Two coupled potential curves

(a) A particle on the line with two internal states has H = −d²/dx² + [[V₁, C], [C, V₂]] (ħ²/2m = 1), with V₁ = 4x² + x, V₂ = 9x² − 2x and C = x/2. Enclose its lowest energy E₀.
(b) As in (a), with V₁ = 4x² + 2x.
(c) As in (a), with V₁ = 4x² + 4x.

Bounds are rounded outwards (lower ones down, upper ones up). Gaps and percentages come from the rounded numbers as printed.

(a) Each channel obeys −d²/dx² ≥ W′ − W² with a W of its own. So with Uᵢ = Vᵢ + Wᵢ′ − Wᵢ², H ≥ E if U₁ > E and (U₁ − E)(U₂ − E) ≥ C² everywhere.

Take W₁ = 2x + 1/4 and W₂ = 9x/4 − 1/2, and E = 11/6. Then
  U₁ − E = 5/48
  U₂ − E = 63x²/16 + x/4 + 1/6
  (U₁ − E)(U₂ − E) − C² = 41x²/256 + 5x/192 + 5/288 = (5/512)(x + 4/3)² + 77x²/512
so E₀ ≥ 11/6 > 1.8333.

Upper bound. Put exp(−a(x − bᵢ)²/2) in channel i, with overlap exp(−a(b₁ − b₂)²/4). For a = 2, b₁ = −1/8 and b₂ = 1/2, the channels' energies are 1 + 1 − 1/16 = 31/16 and 1 + 9/4 + 5/4 = 9/2, and their coupling is 3e^(−25/128)/32. So E₀ ≤ 103/32 − √((41/32)² + 9e^(−25/64)/1024) < 1.9352.

So 1.8333 ≤ E₀ ≤ 1.9352, a gap of 5.0% of the height above the lower adiabatic curve's minimum (2.05). Numerically (uncertified) E₀ ≈ 1.92888. On the same scale the lower bound misses it by 4.7%, and the upper by 0.31%.

(b) Take W₁ = W₂ = 7x/4 + 1/4, and E = 5/4. Then
  U₁ − E = 15x²/16 + 9x/8 + 7/16 = (15/16)(x + 3/5)² + 1/10
  U₂ − E = 95x²/16 − 23x/8 + 7/16
  (U₁ − E)(U₂ − E) − C² = 1425x⁴/256 + 255x³/64 − 61x²/128 − 49x/64 + 49/256 = (1425/256)(x² + 34x/95 − 1/6)² + (507/7232)(x − 113/156)² + 327475x²/549632
so E₀ ≥ 5/4 = 1.25.

Take W₁ = 2x + 1/2 and W₂ = 2x − 1/2, and E = 5/3. Then
  U₁ − E = 1/12
  U₂ − E = 5x² + 1/12
  (U₁ − E)(U₂ − E) − C² = x²/6 + 1/144
so E₀ ≥ 5/3 > 1.666.

For a = 2, b₁ = −1/4 and b₂ = 0, the channels' energies are 1 + 1 − 1/4 = 7/4 and 1 + 9/4 = 13/4, and their coupling is −e^(−1/32)/16. So E₀ ≤ 5/2 − √((3/4)² + e^(−1/16)/256) < 1.748.

So 1.666 ≤ E₀ ≤ 1.748, a gap of 4.1% of the height above the lower adiabatic curve's minimum (2.00). Numerically (uncertified) E₀ ≈ 1.7408. On the same scale the lower bounds 1.250 and 1.666 miss it by 25% and 3.7%, and the upper by 0.36%.

(c) Take W₁ = W₂ = 3x/2 + 2/3, and E = 1/3. Then
  U₁ − E = 7x²/4 + 2x + 13/18 = (7/4)(x + 4/7)² + 19/126
  U₂ − E = 27x²/4 − 4x + 13/18
  (U₁ − E)(U₂ − E) − C² = 189x⁴/16 + 13x³/2 − 19x²/9 − 13x/9 + 169/324 = (x − 1/3)²[(189/16)(x + 115/189)² + 4337/13944] + (13225/8964)(x + 19/690)²
so E₀ ≥ 1/3 > 0.3333.

Take W₁ = 2x + 1 and W₂ = 2x, and E = 9/10. Then
  U₁ − E = 1/10
  U₂ − E = 5x² − 2x + 11/10
  (U₁ − E)(U₂ − E) − C² = x²/4 − x/5 + 11/100 = (1/4)(x − 2/5)² + 7/100
so E₀ ≥ 9/10 = 0.9.

For a = 2, b₁ = −1/2 and b₂ = −1/2, the channels' energies are 1 + 1 − 1 = 1 and 1 + 9/4 + 13/4 = 13/2, and their coupling is −1/4. So E₀ ≤ 15/4 − √((11/4)² + 1/16) = 15/4 − √122/4 < 0.9887.

So 0.9000 ≤ E₀ ≤ 0.9887, a gap of 4.4% of the height above the lower adiabatic curve's minimum (2.00). Numerically (uncertified) E₀ ≈ 0.98801. On the same scale the lower bounds 0.3333 and 0.9000 miss it by 33% and 4.4%, and the upper by 0.035%.